The mixture A₅B in a three-dimensional trap, with Gaussian forces

Five bosons A of mass 1 and one particle B of mass 3 move in ℝ³, each with p²/2m + ½mx² (ħ = ω = 1). A pair at distance r has V = 0 for AA and V = −3 exp(−r²/4) for AB. E is the ground-state energy.

Bounds, including those on the pairs' levels, are rounded outwards (lower ones down, upper ones up). The gap and percentages come from the printed numbers.

The total mass is 5 + 3 = 8. Post's identity makes H − 3/2 a sum of pair terms ½wp² + ½kr² + V, with k = mm′/8 and w = (m + m′)²/(8mm′). Bazley's projection certifies their levels.
pair | number | k | w | √(wk) | first order | level ≥
AA | 10 | 1/8 | 1/2 | 0.2500 | 0.3750 + 0 | 0.3750
AB | 5 | 3/8 | 2/3 | 0.5000 | 0.7500 − 1.9486 | −1.4458
So E ≥ 1.5 + 10 × 0.3750 − 5 × 1.4458 = −1.9790.

The internal kinetic energy of A₅ can be reshared, since any normalized mix of pᵢ − P/N, pⱼ − P′/N′ and two species' relative momentum is conjugate to r, with P and P′ their total momenta. A share s from N bosons of total mass M gives like pairs w = 4s/M, and n unlike pairs √w = Σ√(s(N − 1)²/Mn) + √((M + M′)²/8MM′n). A gives 0.33 (was 5/8) to AA and 0.67 (was 3/8) to AB (0.17 s to optimize).
pair | w, rounded down | √(wk) | first order | level ≥
AA | 0.33 × 4/5 ≥ 0.26400 | 0.18166 | 0.2725 + 0 | 0.2724
AB | [√(0.67 × 16/25) + √(8/75)]² ≥ 0.96319 | 0.6010 | 0.9015 − 1.8098 | −1.1607
Now E ≥ 1.5 + 10 × 0.2724 − 5 × 1.1607 = −1.5795.

From above take exp(−½Σar²), with a = 0.14 for AA and 0.7 for AB. A pair has ⟨r²⟩ = (3/2)R and ⟨exp(−r²/4)⟩ = (1 + R/4)^(−3/2), where R is its resistance in a network of conductances a. Modes within A have stiffness 5 × 0.14 + 1 × 0.7 = 1.4. Energies are rounded up.
pair | R | (3/4)a(1/m + 1/m′) | (3/4)kR | ⟨V⟩ | all such pairs
AA | 2/1.4 ≈ 1.42857 | 0.21000 | 0.13393 | 0 | 3.43930
AB | (4/5)/1.4 + 1/3.500 ≈ 0.85714 | 0.70000 | 0.24108 | −2.24202 | −6.50470
With the centre of mass, E ≤ −1.5654.

So −1.5795 ≤ E ≤ −1.5654. The gap 0.0141 is 0.13% of the trial state's Σ|⟨V⟩| = 11.2, and resharing closed 97% of Post's. Gaussians of the unrounded widths overshoot the reshared levels by totals of 0.0013 for AA and 0.0128 for AB, leaving under 0.0001 for the trial state's extra kinetic energy and rounding. Without the trap this state has internal energy −5.610 or less, so some of the atoms bind by themselves.

Changing only AB gives:
V for AB | A's share to AB | Post | reshared | upper
3 exp(−r²/4) | 0.14 | 16.178 | 16.374 | 17.137
−1.5 exp(−r²/4) | 0.56 | 3.756 | 3.886 | 3.894
−6 exp(−r²/4) | 0.79 | −14.198 | −13.157 | −13.138